Necessary and sufficient conditions for the Woods–Saxon well of radius 6 to bind in two dimensions

In the continuum in two dimensions, H = −∇² − g v(r) (ħ = 1, mass ½), with v(r) = 1/(1 + e^(r − 6)). For angular momenta m = 1, 2, 4, 5, 6, 7 and 10, bound the coupling at which the first bound state appears.

Bounds and their coefficients are rounded outwards (lower bounds down, sufficient couplings up). The table of lower bounds and the errors come from the printed numbers.

With t = ln r and λ = m, a sector binds exactly when some w(t), which stands for the radial function, has ∫(w′² + λ²w²) dt < g∫q w² dt, where q = r²v. Hölder's inequality and the sharp Sobolev inequality on the line then require g^p I(p) ≥ C(2λ)^(2p−1), with I(p) = ∫q^p dt and C = p^p Γ(p)²/((p − 1)^(p−1) Γ(2p)) (Glaser–Martin–Grosse–Thirring). p = 1 is Bargmann's condition.

I(1) = ∫ r/(1 + e^(r − 6)) dr ≈ 19.6425, so g ≥ 0.10182λ
I(5/4) = ∫ r^(3/2)/(1 + e^(r − 6))^(5/4) dr ≈ 35.3167, so g ≥ 0.14892λ^(6/5)
I(3/2) = ∫ r²/(1 + e^(r − 6))^(3/2) dr ≈ 65.4669, so g ≥ 0.15721λ^(4/3)
I(2) = ∫ r³/(1 + e^(r − 6))² dr ≈ 237.770, so g ≥ 0.14976λ^(3/2)
I(3) = ∫ r⁵/(1 + e^(r − 6))³ dr ≈ 3523.40, so g ≥ 0.12689λ^(5/3)
I(4) = ∫ r⁷/(1 + e^(r − 6))⁴ dr ≈ 56350.5, so g ≥ 0.11136λ^(7/4)
I(6) = ∫ r¹¹/(1 + e^(r − 6))⁶ dr ≈ 1.59911×10⁷, so g ≥ 0.093998λ^(11/6)
p → ∞ is Hardy's bound. q peaks at r ≈ 5.45, where dq/dr = 2r/(1 + e^(r − 6)) − r²e^(r − 6)/(1 + e^(r − 6))² vanishes, and q ≤ 18.836 gives g ≥ 0.053089λ².

The resulting lower bounds on g are:
m | p = 1 | 5/4 | 3/2 | 2 | 3 | 4 | 6 | ∞
1 | 0.101 | 0.148 | 0.1572 | 0.1497 | 0.126 | 0.111 | 0.0939 | 0.0530
2 | 0.203 | 0.342 | 0.396 | 0.4235 | 0.402 | 0.374 | 0.334 | 0.212
4 | 0.407 | 0.786 | 0.998 | 1.198 | 1.2789 | 1.259 | 1.193 | 0.849
5 | 0.509 | 1.02 | 1.34 | 1.67 | 1.855 | 1.861 | 1.797 | 1.32
6 | 0.610 | 1.27 | 1.71 | 2.20 | 2.513 | 2.561 | 2.510 | 1.91
7 | 0.712 | 1.53 | 2.10 | 2.77 | 3.25 | 3.354 | 3.330 | 2.60
10 | 1.01 | 2.36 | 3.38 | 4.73 | 5.88 | 6.26 | 6.404 | 5.30

Any trial w gives a sufficient coupling, the left side's integral over the right's. Calogero's has a kink at r = R, and the Sobolev optimizers are smooth.
m = 1: min(r/R, R/r) with R = 5 gives 2/10.663, or 0.188. √sech(2 ln(r/4.7)) gives (3π/4)/14.7554, or 0.15969.
m = 2: min(r/R, R/r)² with R = 5.1 gives 4/7.1847, or 0.557. sech(2 ln(r/4.9)) gives (16/3)/12.4228, or 0.4294.
m = 4: min(r/R, R/r)⁴ with R = 5.3 gives 8/4.2484, or 1.89. sech²(2 ln(r/5.1)) gives (64/5)/9.92385, or 1.2899.
m = 5: min(r/R, R/r)⁵ with R = 5.4 gives 10/3.5041, or 2.86. sech³(5 ln(r/5.1)/3) gives (128/7)/9.69831, or 1.8855.
m = 6: min(r/R, R/r)⁶ with R = 5.4 gives 12/2.9774, or 4.04. sech³(2 ln(r/5.2)) gives (768/35)/8.51763, or 2.5762.
m = 7: min(r/R, R/r)⁷ with R = 5.5 gives 14/2.5796, or 5.43. sech³(7 ln(r/5.2)/3) gives (128/5)/7.56944, or 3.3821.
m = 10: min(r/R, R/r)¹⁰ with R = 5.5 gives 20/1.8426, or 10.86. sech⁵(2 ln(r/5.3)) gives (10240/231)/6.90035, or 6.4242.

A validated node count gives the true thresholds, and relative errors are measured from the middle of its interval. The table has them for the better upper bound and for the best finite p above. Its last columns share out the latter's loss, unless that is negligible, between the two inequalities, in the true state (uncertified).
m | between | upper bound's error | p | its error | Hölder's share | Sobolev's
1 | 0.159233 and 0.159234 | 0.29% | 3/2 | 1.3% | 83% | 17%
2 | 0.42818 and 0.42819 | 0.28% | 2 | 1.1% | 80% | 20%
4 | 1.28726 and 1.28727 | 0.20% | 3 | 0.65% | 77% | 23%
5 | 1.87656 and 1.87657 | 0.48% | 4 | 0.83% | 66% | 34%
6 | 2.57219 and 2.57220 | 0.16% | 4 | 0.44% | 75% | 25%
7 | 3.37410 and 3.37411 | 0.24% | 4 | 0.60% | 71% | 29%
10 | 6.41724 and 6.41725 | 0.11% | 6 | 0.21% | 71% | 29%